The hyperfine ground state of a manganese ion with 21 nuclei

A spin 3/2, S₁, has H = Σ A S₁·I (model values, MHz) with 1 × ⁵⁵Mn (I = 5/2, A = 50), 12 × ³⁵Cl (I = 3/2, A = 12), 2 × ¹⁹F (I = 1/2, A = 5) and 6 × ¹H (I = 1/2, A = −30). Bound the lowest energy E₀.

Bounds are rounded outwards (lower ones down, upper ones up), term by term in the sums for δ. Errors come from the printed bounds.

E₀ is at least the sum of the minima of H's parts, and for spins a ≤ b a dot product lies between −a(b+1) and ab. Nucleus by nucleus, E₀ ≥ −50×(3/2)×(5/2 + 1) − 12×12×(3/2)×(3/2 + 1) − 2×5×(1/2)×(3/2 + 1) − 6×30×(3/2)×(1/2) = −950.

Call the groups' total spins S₂ to S₅. A star of bonds has no sign problem, so by Perron–Frobenius the ground state has each at its largest size, K = 5/2 for S₂, 12×3/2 = 18 for S₃, 2×1/2 = 1 for S₄ and 6×1/2 = 3 for S₅. Lieb–Mattis gives its total spin, S = |5/2 + 18 + 1 − 3 − 3/2| = 17. The collinear state gives E₀ ≤ −(3/2)×(50×5/2 + 12×18 + 5×1 + 30×3) = −654, and group by group E₀ ≥ −50×(3/2)×(5/2 + 1) − 12×(3/2)×(18 + 1) − 5×1×(3/2 + 1) − 30×(3/2)×3 = −752.

Slice the couplings into nested layers, each with one coupling to a sum of spins S(…):
  38 S₁·S₂ ≥ −38×(3/2)×(5/2 + 1) = −199.5
  7 S₁·S(2,3) ≥ −7×(3/2)×(41/2 + 1) = −225.75
  5 S₁·S(2,3,4) ≥ −5×(3/2)×(43/2 + 1) = −168.75
  −30 S₁·S₅ ≥ −30×(3/2)×3 = −135
So E₀ ≥ −729.

The negative couplings give at least −135, and the positive ones can be treated better. Split S₁ into 3 spins 1/2, and minimize each alone. For spin 1/2 and A > 0 the ground state has every group up and the central spin down, mixed with single flip-flops. Its energy is −ΣAK/2 − δ, where the secular equation reads δ = Σ A²K/(2ΣAK + 2δ − A). Here 2ΣAK = 692 and A²K = 50²×5/2 = 6250, 12²×18 = 2592, 5²×1 = 25. The right side falls with δ, so upper and lower bounds alternate, starting from half the largest A:
  δ ≤ 25 gives δ ≥ 6250/692 + 2592/730 + 25/737 ≥ 9.03 + 3.55 + 0.03 = 12.61
  δ ≥ 12.61 gives δ ≤ 6250/667.22 + 2592/705.22 + 25/712.22 ≤ 9.37 + 3.68 + 0.04 = 13.09
  δ ≤ 13.09 gives δ ≥ 6250/668.18 + 2592/706.18 + 25/713.18 ≥ 9.353 + 3.67 + 0.035 = 13.058
  δ ≥ 13.058 gives δ ≤ 6250/668.116 + 2592/706.116 + 25/713.116 ≤ 9.355 + 3.671 + 0.036 = 13.062
So E₀ ≥ −135 − 3×(692/4 + 13.062) = −693.186.

From above, couple spins of sizes a and b to c (a ⊗ b → c), step by step. In a coupled state Sᵢ acts as gᵢS(X) (projection theorem), with g = 1 at first. Joining X to Y adds the energy G times the product S(X)·S(Y), where G = Σ A gᵢgⱼ over the bonds between them:
  Align S(1,5) to 9/2: g = 1/3 for spin 3/2 and 2/3 for spin 3, inner bonds −30×4.5 = −135.
  Align S(2,3) to 41/2: g = 5/41 for spin 5/2 and 36/41 for spin 18.
  S(1,5) with S(2,3), 9/2 ⊗ 41/2 → 16: product (272 − 24.75 − 440.75)/2 = −96.75, G = 50×(5/41)×(1/3) + 12×(1/3)×(36/41) = 682/123, energy −43989/82; g scales by (24.75 − 96.75)/272 = −9/34 and 43/34.
  S(1,2,3,5) with S₄, 16 ⊗ 1 → 17: product (306 − 272 − 2)/2 = 16, G = 5×(−3/34) = −15/34, energy −120/17.
So E₀ ≤ −135 − 43989/82 − 120/17 < −678.51, with S = 17.

Diagonalizing 345 states certifies −689.68 ≤ E₀ ≤ −689.67 MHz. Measured from the upper end, and relative to the 35.67 that it gains below the collinear state, the errors are 730% for nuclei, 175% for groups, 110% for layers, 9.9% for δ and 31% for the coupled state. At total Sᶻ = 17, ⟨Sᶻ⟩ ≈ −1.384 for S₁, 2.381 for S₂, 17.826 for S₃, 0.997 for S₄ and −2.820 for S₅.